Exactly solvable pieces for the SU(3) Heisenberg model on a 1/9-depleted body-centred cubic lattice, J = (3/4, 3/4, 1)

SU(3) spins, each with three colours, sit on an infinite body-centred cubic lattice with 1/9 of its sites removed. Its 3D cell has eight sites (A1 to A4, B1 to B4), and B4(1,0,0) is B4 shifted by (1,0,0) cells. Each cell's 28 bonds form three symmetry classes:
class 1, J₁ = 3/4: B1–B4, B1–B4(1,0,0), B2–B3, B2–B3(−1,0,0) (making chains)
class 2, J₂ = 3/4: A1–A2, A1–A2(1,0,0), A1–A4, A1–A4(1,0,0), A2–A3, A2–A3(−1,0,0), A3–A4, A3–A4(1,0,0) (making one-dimensional strands)
class 3, J₃ = 1: A1–B1, A1–B1(1,0,0), A1–B2, A1–B2(1,0,0), A2–B1(0,0,1), A2–B1(−1,0,1), A2–B3, A2–B3(−1,0,0), A3–B3(0,1,0), A3–B3(1,1,0), A3–B4(0,0,1), A3–B4(1,0,1), A4–B2(0,1,0), A4–B2(1,1,0), A4–B4, A4–B4(1,0,0) (making one-dimensional strands)
H = Σ J Pᵢⱼ counts each bond once, and Pᵢⱼ swaps two sites' colours. Bound the ground-state energy per site, e.

Decimal bounds are rounded outwards (lower ones down, upper ones up). Gaps and percentages come from the printed numbers.

Let pₖ be the mean of ⟨P⟩ over class k. The classes have 1/2, 1 and 2 bonds per site, so e = (3/8)p₁ + (3/4)p₂ + 2p₃. An operator inequality on a small piece, averaged over its symmetry copies, constrains p₁, p₂ and p₃ in any state. Minimizing e under such constraints gives a lower bound. A piece's sites are numbered as listed. The sum C of all swaps within a set equals Σ (column − row) over the boxes of its Young diagram, which has at most three rows, and subsets' diagrams combine by the Littlewood–Richardson rule. Diagrams are given by row lengths, in the order of the C terms.

Single bonds allow −1 ≤ p₁, p₂, p₃ ≤ 1, so e ≥ −25/8, with the optimum p = (−1, −1, −1).

Stars.
(a) On the four-arm star {A1, B1, B2, B1(1,0,0), B2(1,0,0)}, P₁₂+P₁₃+P₁₄+P₁₅ = C(1…5) − C(2…5) has minimum −2, at [2,2,1] [2,2] (C = −2, 0) and [3,1,1] [3,1] (C = 0, 2), and next −1, at [4,1] [4] (C = 5, 6). Its four bonds of class 3 give 4p₃ ≥ −2, which the last optimum's −4 violates.
(b) On the six-arm star {B1, A1, B4, A1(−1,0,0), A2(0,0,−1), B4(1,0,0), A2(1,0,−1)}, P₁₂+P₁₃+P₁₄+P₁₅+P₁₆+P₁₇ = C(1…7) − C(2…7) has minimum −2, at [3,3,1] [3,3] (C = 1, 3), [4,2,1] [4,2] (C = 3, 5) and [5,1,1] [5,1] (C = 7, 9), and next −1. Its bonds 1–3, 1–6 (class 1) and 1–2, 1–4, 1–5, 1–7 (class 3) give 2p₁ + 4p₃ ≥ −2, which the last optimum's −6 violates.
(c) On the eight-arm star {A1, A2, A4, B1, B2, A2(1,0,0), A4(1,0,0), B1(1,0,0), B2(1,0,0)}, P₁₂+P₁₃+P₁₄+P₁₅+P₁₆+P₁₇+P₁₈+P₁₉ = C(1…9) − C(2…9) has minimum −2, at [4,4,1] [4,4] (C = 6, 8), [5,3,1] [5,3] (C = 8, 10), [6,2,1] [6,2] (C = 12, 14) and others, and next −1. Its bonds 1–2, 1–3, 1–6, 1–7 (class 2) and 1–4, 1–5, 1–8, 1–9 (class 3) give 4p₂ + 4p₃ ≥ −2, which the last optimum's −8 violates.
By (a), (b) and (c), e = (1/8)(4p₃) + (3/16)(2p₁ + 4p₃) + (3/16)(4p₂ + 4p₃) ≥ −1/4 − 3/8 − 3/8 = −1, now at p = (0, 0, −1/2).

Complete multipartite pieces.
(d) On the square {A1, B3, A2, A2(1,0,0)} (opposite corners first), P₁₃+P₁₄+P₂₃+P₂₄ = C(1…4) − C(3,4) − C(1,2) has minimum −2, at [2,1,1] [2] [1,1] (C = −2, 1, −1) and [2,2] [2] [2] (C = 0, 1, 1), up to swapping like groups of sites, and next 0, for example at [2,1,1] [1,1] [1,1] (C = −2, −1, −1). Its bonds 1–3, 1–4 (class 2) and 2–3, 2–4 (class 3) give 2p₂ + 2p₃ ≥ −2, which the last optimum's −1 satisfies.
They gain nothing, as p = (0, 0, −1/2) still satisfies all 10 inequalities kept for these pieces. The others aren't listed here.

Trial states give upper bounds.
A group of n sites, antisymmetrized in n colours, has P = −1 inside. Between groups of n and m sites with s colours in common, ⟨P⟩ = s/(nm).
Colour {A1, B1(1,0,0)} with 1,2, {A2, B3} with 2,3, {A3} with 1, {A4, B4(1,0,0)} with 2,3 and {B2} with 1, and repeat in every cell. Then p₁ = (2 × 0 + 2 × 1/4)/4 = 1/8, p₂ = (4 × 0 + 4 × 1/4)/8 = 1/8 and p₃ = (3 × (−1) + 6 × 0 + 2 × 1/4 + 5 × 1/2)/16 = 0, so e ≤ 9/64 < 0.1407.
Random colours have e = 25/24, and the trial state gains 173/192 on that.

Each row keeps the pieces above it, except in the last column. Gaps run from the exact fractions above to the 9/64 of the trial state, relative to that gain.
pieces added | inequalities kept for these pieces (the strongest for each left side) | e ≥ | gap | e ≥ from these and single bonds
single bonds | 6 | −3.1250 | 362% | −3.1250
stars | 12 | −1.0000 | 127% | −1.0000
complete multipartite pieces | 10 | −1.0000 | 127% | −1.5625
The last column also rests on:
  2p₁ + 2p₃ ≥ −2, from equal weights on the square {A1, B3, B2, B2(1,0,0)} (opposite corners first)
  4p₃ ≥ −2, from equal weights on the square {A1, A1(1,0,0), B1(1,0,0), B2(1,0,0)} (opposite corners first)
  for complete multipartite pieces, e = (3/8)(2p₂ + 2p₃) + (3/16)(2p₁ + 2p₃) + (7/32)(4p₃) ≥ −3/4 − 3/8 − 7/16 = −25/16
Of the inequalities kept in all rows together, 16 aren't printed above, as no bound in the table needs them.

So −1.0000 ≤ e ≤ 0.1407. The trial state leaves slack 2 in (a), 9/4 in (b) and 5/2 in (c). Multiplied by 1/8, 3/16 and 3/16, that is 22%, 37% and 41% of the gap of 73/64. With e ≤ 9/64, single bonds and the lettered inequalities force −0.500 ≤ p₃ ≤ 0.633.

With unweighted pieces alone, the bound depends on the number of colours as follows:
colours | inequalities that decide | e ≥
2 | 4p₃ ≥ −1 (four-arm star); 2p₁ + 4p₃ ≥ −1 (six-arm star); 4p₂ + 4p₃ ≥ −1 (eight-arm star) | −1/2
3 | 4p₃ ≥ −2 (four-arm star); 2p₁ + 4p₃ ≥ −2 (six-arm star); 4p₂ + 4p₃ ≥ −2 (eight-arm star) | −1
4 | 4p₃ ≥ −3 (four-arm star); 2p₁ + 4p₃ ≥ −3 (six-arm star); 4p₂ + 4p₃ ≥ −3 (eight-arm star) | −3/2
5 | p₃ ≥ −1 (bond); 2p₁ + 4p₃ ≥ −4 (six-arm star); 4p₂ + 4p₃ ≥ −4 (eight-arm star) | −2
6 | p₃ ≥ −1 (bond); 2p₁ + 4p₃ ≥ −5 (six-arm star); 4p₂ + 4p₃ ≥ −5 (eight-arm star) | −19/8
8 | p₁ ≥ −1 (bond); p₃ ≥ −1 (bond); 4p₂ + 4p₃ ≥ −7 (eight-arm star) | −47/16